The best order of 9 unequal line charges on a ring

9 classical particles move on a circle of radius 1: 2 of kind A (charge q = 1), 4 of kind B (charge q = 2) and 3 of kind C (charge q = 3). A pair at chord distance r adds −qq′ ln r. Find the order in the ground state, and enclose its energy E₀.

Bounds, including the cost of other orders, are rounded outwards (lower ones down, upper ones up), and the closest rival's energy down and its slack up. Percentages come from the printed bounds.

Clusters first. Each pair is best off diametrically opposite, which gives AA 1 × (−0.6931), AB 8 × (−1.3863), AC 6 × (−2.0794), BB 6 × (−2.7726), BC 12 × (−4.1589), CC 3 × (−6.2383). So E₀ ≥ −109.52. The sum of a triple's three such pair energies has the minimum (certified as below) AAB −2.807 (×4), AAC −4.038 (×3), ABB −4.499 (×12), ABC −6.301 (×24), ACC −8.697 (×6), BBB −6.592 (×4), BBC −8.859 (×18), BCC −11.631 (×12), CCC −14.831 (×1). Each pair lies in 7 triples, and dividing the total by 7 gives E₀ ≥ −88.71. The 126 clusters of 4, divided by 21, give −75.60. The 126 clusters of 5, divided by 35, give −66.38.

In a fixed cyclic order a pair's angle θ stays between 0 and 2π, and with r = 2 sin(θ/2) its energy has a second derivative of at least (1/4)qq′. Under shifts δ with Σqδ = 0, the pairs' Taylor terms ½ × (1/4)qq′(δ − δ′)² add up to (19/8)Σqδ², as Σq = 19. So trial angles with net torques G (per radian) bound their whole order by E ≥ E_trial − Σ (2/19)G²/q. Take ACACBBBBC at 0, 37.8, 75.6, 113.4, 159.9, 198.6, 237, 275.7, 322.2 degrees. For each later particle, a row gives the distance, the pair energy and the torque on that particle, each calculated from the angles.
A₁ | 0.6478, 1.3023585, 4.3811 | 1.2258, −0.2036052, 0.6446 | 1.6716, −1.5413702, 0.9853 | 1.9693, −1.3553682, 0.1772 | 1.9737, −1.3598315, −0.1638 | 1.7576, −1.1279374, −0.543 | 1.3421, −0.5885422, −1.1048 | 0.6478, 1.3023585, −4.3811
C₂ | 0.6478, 1.3023585, 4.3811 | 1.2258, −1.8324468, 5.8014 | 1.7501, −3.3579858, 1.6595 | 1.972, −4.0742654, 0.5074 | 1.972, −4.0742654, −0.5074 | 1.7501, −3.3579858, −1.6595 | 1.2258, −1.8324468, −5.8014
A₃ | 0.6478, 1.3023585, 4.3811 | 1.3421, −0.5885422, 1.1048 | 1.7576, −1.1279374, 0.543 | 1.9737, −1.3598315, 0.1638 | 1.9693, −1.3553682, −0.1772 | 1.6716, −1.5413702, −0.9853
C₄ | 0.7895, 1.4182261, 6.9827 | 1.3538, −1.8172797, 3.2625 | 1.7626, −3.4007635, 1.6086 | 1.9762, −4.0870215, 0.4671 | 1.9372, −5.9510362, −1.1554
B₅ | 0.6627, 1.6458777, 5.6952 | 1.2464, −0.8810206, 2.5098 | 1.6942, −2.1089461, 1.2546 | 1.9762, −4.0870215, 0.4671
B₆ | 0.6577, 1.675823, 5.7432 | 1.2464, −0.8810206, 2.5098 | 1.7626, −3.4007635, 1.6086
B₇ | 0.6627, 1.6458777, 5.6952 | 1.3538, −1.8172797, 3.2625
B₈ | 0.7895, 1.4182261, 6.9827
particle | G | slack
A₁ | 0.0045 | 2.1×10⁻⁶
C₂ | 0 | 0
A₃ | −0.0045 | 2.1×10⁻⁶
C₄ | 0.0023 | 1.9×10⁻⁷
B₅ | −0.0025 | 3.3×10⁻⁷
B₆ | −0.0173 | 1.6×10⁻⁵
B₇ | 0.0173 | 1.6×10⁻⁵
B₈ | 0.0025 | 3.3×10⁻⁷
C₉ | −0.0023 | 1.9×10⁻⁷
The rows' pair energies sum to −3.5719377 − 17.2270375 − 4.670691 − 13.8378748 − 5.4311105 − 2.6059611 − 0.171402 + 1.4182261. The minimum for ACACBBBBC is therefore in [−46.097826, −46.097788].

trial for ACACBBBBC | lower | upper | gap/(Σ_pairs qq′)
equal spacing | −46.78 | −45.79 | 0.63%
equilibrium rounded to 5° | −46.34 | −45.99 | 0.22%
equilibrium rounded to 1° | −46.108 | −46.094 | 0.0089%
equilibrium rounded to 0.1° | −46.097826 | −46.097788 | 2.4×10⁻⁵%
Here Σ_pairs qq′ = 158. Measured from the final upper bound, the cluster bounds leave 40%, 27%, 19% and 13%.

The closest rival, ABCACBBBC, taken at 0, 30.3, 76.7, 114.5, 152.3, 198.8, 237.6, 276.3, 322.7, has the torques −0.0046, −0.0114, −0.0108, −0.0017, 0.0028, 0.0131, −0.0162, 0.0094, 0.0193, so it can't go below its energy less its slack, −46.09205 − 0.00006 = −46.09211. Certifying all 76 orders (up to rotation and reflection) at their equilibria, in interval arithmetic, took 0.2 s. The table has the lowest 14 and the highest two.
rank | order | spacings, each to the nearest degree | E, at least
1 | ACACBBBBC | 38, 38, 38, 46, 39, 38, 39, 46, 38 | −46.097799
2 | ABCACBBBC | 30, 46, 38, 38, 47, 39, 39, 46, 37 | −46.09207
3 | ABCBBBCAC | 30, 46, 47, 39, 39, 47, 38, 38, 37 | −46.09201
4 | ABBCACBBC | 30, 39, 46, 38, 38, 47, 39, 46, 37 | −46.09073
5 | ABBCBBCAC | 30, 39, 47, 47, 39, 47, 38, 38, 37 | −46.09054
6 | ABBBCACBC | 30, 38, 39, 46, 38, 38, 47, 47, 37 | −46.0870
7 | ABBBCBCAC | 30, 38, 39, 47, 47, 47, 38, 38, 37 | −46.0864
8 | ABCBACBBC | 30, 46, 46, 30, 37, 46, 39, 46, 37 | −46.0855
9 | ABCABCBBC | 30, 46, 37, 30, 46, 47, 39, 46, 37 | −46.0854
10 | ABCBBCBAC | 30, 46, 47, 39, 47, 46, 30, 37, 37 | −46.0847
11 | ABBCBACBC | 30, 39, 47, 46, 30, 37, 47, 47, 37 | −46.0820
12 | ABBCABCBC | 30, 39, 46, 37, 30, 47, 47, 47, 37 | −46.0816
13 | ABBCBCABC | 30, 39, 47, 47, 47, 37, 30, 46, 37 | −46.0815
14 | ABBCBCBAC | 30, 39, 47, 47, 47, 46, 30, 37, 37 | −46.0803
75 | AABBBCCCB | 21, 29, 38, 39, 47, 56, 55, 46, 29 | −45.996
76 | AABBCCCBB | 21, 29, 38, 47, 56, 56, 47, 38, 29 | −45.993
The first equilibrium's energy is at most −46.097798. So −46.097799 ≤ E₀ ≤ −46.097798, and the ground state is ACACBBBBC. Any inequivalent order costs at least 0.0057 more, about 0.0036% of Σ_pairs qq′.